The lowest σ level of charges 3 and −1 at R = 0.23, by local energies

In atomic units and in the 3D continuum, one electron has h = −∇²/2 − 3/r₁ + 1/r₂, with the two centres fixed 0.23 apart. Bound its lowest energy E.

Final and intermediate bounds are rounded outwards (lower ones down, upper ones up), with their coefficients and those of P rounded in the safe direction. Gaps come from the printed bounds.

1. One centre. Dropping 1/r₂ leaves an atom: E ≥ −3²/2 = −4.5.

2. Separation. Put ξ = (r₁ + r₂)/0.23, η = (r₂ − r₁)/0.23, x = (1 − η)/2 and ψ = (ξ + c)^σ·e^(βη − pξ)P(x), with σ = 0.46/(2p) − 1. Then hψ/ψ + 2p²/0.23² = (GP/P − f)/(2r₁r₂), where y = 1/(ξ + c),
f = σ[2pc + σ + 1 − 2(p(c² − 1) + cσ)y + (σ − 1)(c² − 1)y²] and GP = x(1 − x)(4(p² − β²)P + 4βP′ − P″) + (1 − 2x)((2β − 0.92)P − P′).
By Barta's inequality, P > 0 and GP ≥ P·max f prove that h is at least −2p²/R², with R the distance between the centres. P comes from the power series, and a polynomial is nonnegative on [0, 1] if its coefficients' running sums are.
At p = 0.266, σ = 0.46/0.532 − 1 ≈ −0.13534, and c = 1.14 gives f ≤ −0.1991 − 0.0201y + 0.0461y² ≤ −0.1984 for 0 < y ≤ 1/2.14.
With β = 0.375, P = 1 has GP + 0.1984P = 0.0284 + 0.060524x + 0.279476x², with running sums 0.0284, 0.088924, 0.3684.
So E ≥ −2·0.266²/0.23² ≥ −2.67509.
At p = 0.25, σ = 0.46/0.5 − 1 = −0.08, and c = 1.1 gives f ≤ −0.1176 − 0.0056y + 0.0182y² ≤ −0.1161 for 0 < y ≤ 1/2.1.
With β = 0.25, P = 1 − 0.31x has GP + 0.1161P = 0.0061 + 0.004209x + 0.0496x², with running sums 0.0061, 0.010309, 0.059909.
So E ≥ −2·0.25²/0.23² = −1250/529 ≥ −2.36295.
At p = 0.2465, σ = 0.46/0.493 − 1 ≈ −0.066937, and c = 1.07 gives f ≤ −0.09776 − 0.00480y + 0.01035y² ≤ −0.09766 for 0 < y ≤ 1/2.07.
With β = 0.25, P = 1 − 0.323x − 0.008x² has GP + 0.09766P = 0.00066 + 0.00016482x − 0.000545107x² + 0.007090435x³ − 0.000055608x⁴, with running sums 0.00066, 0.00082482, 0.000279713, 0.007370148, 0.00731454.
So E ≥ −2·0.2465²/0.23² ≥ −2.29725.
At p = 0.2462, σ = 0.46/0.4924 − 1 ≈ −0.065800, and c = 1.07 gives f ≤ −0.09613 − 0.00457y + 0.01017y² ≤ −0.09596 for 0 < y ≤ 1/2.07.
With β = 0.2, P = 1 − 0.4241x + 0.0287x² − 0.0015x³ has GP + 0.09596P = 0.00006 + 0.000013124x + 0.000237955984x² + 0.000300933728x³ − 0.000450224352x⁴ + 0.00012368664x⁵, with running sums 0.00006, 0.000073124, 0.000311079984, 0.000612013712, 0.00016178936, 0.000285476.
So E ≥ −2·0.2462²/0.23² ≥ −2.29167.

3. A trial state. Take e^(−0.257ξ)Y with Y = 1 + 0.45η + 0.08η². The volume element is (ξ² − η²)dξ dη. So for charges Z₁ and Z₂ and a decay rate w in ξ, ⟨h⟩ = 2⟨w²(ξ² − 1) + (1 − η²)Y′²/Y² − R(Z₁ + Z₂)ξ − R(Z₁ − Z₂)η⟩/(R²⟨ξ² − η²⟩), with separate averages over ξ and η. The weight e^(−0.514ξ) on ξ > 1 gives ⟨ξ⟩ = 757/257 and ⟨ξ²⟩ ≈ 12.46119. Also
Y² = 1 + 0.9η + 0.3625η² + 0.072η³ + 0.0064η⁴ and (1 − η²)Y′² = 0.2025 + 0.144η − 0.1769η² − 0.144η³ − 0.0256η⁴.
The weight Y² has mean about 1.12211333 on |η| < 1, and gives ⟨η⟩ ≈ 0.2801856, ⟨η²⟩ ≈ 0.3624835 and ⟨(1 − η²)Y′²/Y²⟩ ≈ 0.1233506. So
⟨h⟩ ≈ 2(0.257²·11.46119 + 0.1233506 − 0.46·2.945525 − 0.92·0.2801856)/(0.23²(12.46119 − 0.3624835)), and ⟨h⟩ ≤ −2.28855.

Result: −2.29167 ≤ E ≤ −2.28855. Relative to the trial state's total binding, 2.28855, the gaps are 96.6% (one centre), 16.9% (P of degree 0), 3.3% (P of degree 1), 0.38% (P of degree 2) and 0.14% (P of degree 3). Numerical separation gives −2.28952 (uncertified), 0.00215 above the lower bound and 0.00097 below the upper. At p = 0.2462, the best functions of ξ and η would have max f ≈ −0.096490 and min GP/P ≈ −0.095810 (uncertified), where the proof has −0.09596 for both.
With the centres' own energy −3/0.23, the total lies between −15.33515 and −15.33202, at least 10.83202 below the separated limit −9/2.

Second case. One electron has h = −∇²/2 − 3/r₁ + 1/r₂, with the two centres fixed 0.39 apart.

1. One centre. As in the last case.

2. Separation. Put ξ = (r₁ + r₂)/0.39, η = (r₂ − r₁)/0.39, x = (1 − η)/2 and ψ = (ξ + c)^σ·e^(βη − pξ)P(x), with σ = 0.78/(2p) − 1. Then hψ/ψ + 2p²/0.39² = (GP/P − f)/(2r₁r₂), where y = 1/(ξ + c),
f = σ[2pc + σ + 1 − 2(p(c² − 1) + cσ)y + (σ − 1)(c² − 1)y²] and GP = x(1 − x)(4(p² − β²)P + 4βP′ − P″) + (1 − 2x)((2β − 1.56)P − P′).
At p = 0.49, σ = 0.78/0.98 − 1 ≈ −0.20408, and c = 1.1 gives f ≤ −0.382 − 0.049y + 0.052y² ≤ −0.382 for 0 < y ≤ 1/2.1.
With β = 0.6, P = 1 has GP + 0.382P = 0.022 + 0.2404x + 0.4796x², with running sums 0.022, 0.2624, 0.742.
So E ≥ −2·0.49²/0.39² = −4802/1521 ≥ −3.15714.
At p = 0.4495, σ = 0.78/0.899 − 1 ≈ −0.13237, and c = 1.096 gives f ≤ −0.24527 − 0.01446y + 0.03017y² ≤ −0.24527 for 0 < y ≤ 1/2.096.
With β = 0.425, P = 1 − 0.465x has GP + 0.24527P = 0.00027 + 0.00130045x + 0.004648035x² + 0.039850965x³, with running sums 0.00027, 0.00157045, 0.006218485, 0.04606945.
So E ≥ −2·0.4495²/0.39² ≥ −2.65681.
At p = 0.4481, σ = 0.78/0.8962 − 1 ≈ −0.12966, and c = 1.094 gives f ≤ −0.23997 − 0.01391y + 0.02884y² ≤ −0.23997 for 0 < y ≤ 1/2.094.
With β = 0.375, P = 1 − 0.5701x + 0.0475x² − 0.0051x³ has GP + 0.23997P = 0.00007 + 0.000298543x + 0.000028636756x² + 0.001847687144x³ + 0.002028524456x⁴ + 0.001227439644x⁵, with running sums 0.00007, 0.000368543, 0.000397179756, 0.0022448669, 0.004273391356, 0.005500831.
So E ≥ −2·0.4481²/0.39² ≥ −2.64029.

3. A trial state. Take e^(−0.48ξ)Y with Y = 1 + 0.76η + 0.2η². The weight e^(−0.96ξ) on ξ > 1 gives ⟨ξ⟩ = 49/24 and ⟨ξ²⟩ = 1513/288. Also
Y² = 1 + 1.52η + 0.9776η² + 0.304η³ + 0.04η⁴ and (1 − η²)Y′² = 0.5776 + 0.608η − 0.4176η² − 0.608η³ − 0.16η⁴.
The weight Y² has mean 2501/1875 on |η| < 1, and gives ⟨η⟩ = 1064/2501, ⟨η²⟩ = 35081/87535 and ⟨(1 − η²)Y′²/Y²⟩ = 762/2501. So
⟨h⟩ ≈ 2(0.48²·4.253472 + 0.3046781 − 0.78·2.041667 − 1.56·0.4254298)/(0.39²(5.253472 − 0.4007654)), and ⟨h⟩ ≤ −2.63242.

Result: −2.64029 ≤ E ≤ −2.63242. Relative to the trial state's total binding, 2.63242, the gaps are 70.9% (one centre), 19.9% (P of degree 0), 0.93% (P of degree 1) and 0.30% (P of degree 3). Numerical separation gives −2.63511 (uncertified). At p = 0.4481, the best functions of ξ and η would have max f ≈ −0.241115 and min GP/P ≈ −0.239207 (uncertified), where the proof has −0.23997 for both.
With the centres' own energy −3/0.39, the total lies between −10.33260 and −10.32472, at least 5.82472 below the separated limit −9/2.

Third case. One electron has h = −∇²/2 − 3/r₁ + 1/r₂, with the two centres fixed 0.65 apart.

1. One centre. As in the last case.

2. Separation. Put ξ = (r₁ + r₂)/0.65, η = (r₂ − r₁)/0.65, x = (1 − η)/2 and ψ = (ξ + c)^σ·e^(βη − pξ)P(x), with σ = 1.3/(2p) − 1. Then hψ/ψ + 2p²/0.65² = (GP/P − f)/(2r₁r₂), where y = 1/(ξ + c),
f = σ[2pc + σ + 1 − 2(p(c² − 1) + cσ)y + (σ − 1)(c² − 1)y²] and GP = x(1 − x)(4(p² − β²)P + 4βP′ − P″) + (1 − 2x)((2β − 2.6)P − P′).
At p = 0.85, σ = 1.3/1.7 − 1 ≈ −0.23529, and c = 1.1 gives f ≤ −0.619 − 0.037y + 0.062y² ≤ −0.619 for 0 < y ≤ 1/2.1.
With β = 1, P = 1 has GP + 0.619P = 0.019 + 0.09x + 1.11x², with running sums 0.019, 0.109, 1.219.
So E ≥ −2·0.85²/0.65² = −578/169 ≥ −3.42012.
At p = 0.827, σ = 1.3/1.654 − 1 ≈ −0.21403, and c = 1.1 gives f ≤ −0.5576 − 0.0264y + 0.0546y² ≤ −0.5576 for 0 < y ≤ 1/2.1.
With β = 0.8, P = 1 − 0.45x has GP + 0.5576P = 0.0076 + 0.034796x + 0.2852118x² + 0.0790722x³, with running sums 0.0076, 0.042396, 0.3276078, 0.40668.
So E ≥ −2·0.827²/0.65² ≥ −3.23754.
At p = 0.817, σ = 1.3/1.634 − 1 ≈ −0.20441, and c = 1.1 gives f ≤ −0.5300 − 0.0217y + 0.0517y² ≤ −0.5286 for 0 < y ≤ 1/2.1.
With β = 0.8, P = 1 − 0.472x − 0.031x² has GP + 0.5286P = 0.0006 + 0.0020568x + 0.034758168x² + 0.184890596x³ + 0.003408636x⁴, with running sums 0.0006, 0.0026568, 0.037414968, 0.222305564, 0.2257142.
So E ≥ −2·0.817²/0.65² ≥ −3.15972.
At p = 0.8131, σ = 1.3/1.6262 − 1 ≈ −0.20059, and c = 1.0954 gives f ≤ −0.51767 − 0.02294y + 0.04815y² ≤ −0.51765 for 0 < y ≤ 1/2.0954.
With β = 0.7, P = 1 − 0.6824x + 0.0686x² − 0.0144x³ has GP + 0.51765P = 0.00005 + 0.00024208x − 0.000136492656x² + 0.01062519644x³ + 0.02958430548x⁴ + 0.009857180736x⁵, with running sums 0.00005, 0.00029208, 0.000155587344, 0.010780783784, 0.040365089264, 0.05022227.
So E ≥ −2·0.8131²/0.65² ≥ −3.12962.

3. A trial state. Take e^(−0.87ξ)Y with Y = 1 + 1.3η + 0.6η². The weight e^(−1.74ξ) on ξ > 1 gives ⟨ξ⟩ = 137/87 and ⟨ξ²⟩ = 21269/7569. Also
Y² = 1 + 2.6η + 2.89η² + 1.56η³ + 0.36η⁴ and (1 − η²)Y′² = 1.69 + 3.12η − 0.25η² − 3.12η³ − 1.44η⁴.
The weight Y² has mean 3053/1500 on |η| < 1, and gives ⟨η⟩ = 1768/3053, ⟨η²⟩ = 10109/21371 and ⟨(1 − η²)Y′²/Y²⟩ = 46/71. So
⟨h⟩ ≈ 2(0.87²·1.810015 + 0.6478873 − 1.3·1.574713 − 2.6·0.5791025)/(0.65²(2.810015 − 0.4730242)), and ⟨h⟩ ≤ −3.10905.

Result: −3.12962 ≤ E ≤ −3.10905. Relative to the trial state's total binding, 3.10905, the gaps are 44.7% (one centre), 10.0% (P of degree 0), 4.1% (P of degree 1), 1.6% (P of degree 2) and 0.66% (P of degree 3). Numerical separation gives −3.12128 (uncertified). At p = 0.8131, the best functions of ξ and η would have max f ≈ −0.519105 and min GP/P ≈ −0.515029 (uncertified), where the proof has −0.51765 for both.
With the centres' own energy −3/0.65, the total lies between −7.74501 and −7.72443, at least 3.22443 below the separated limit −9/2.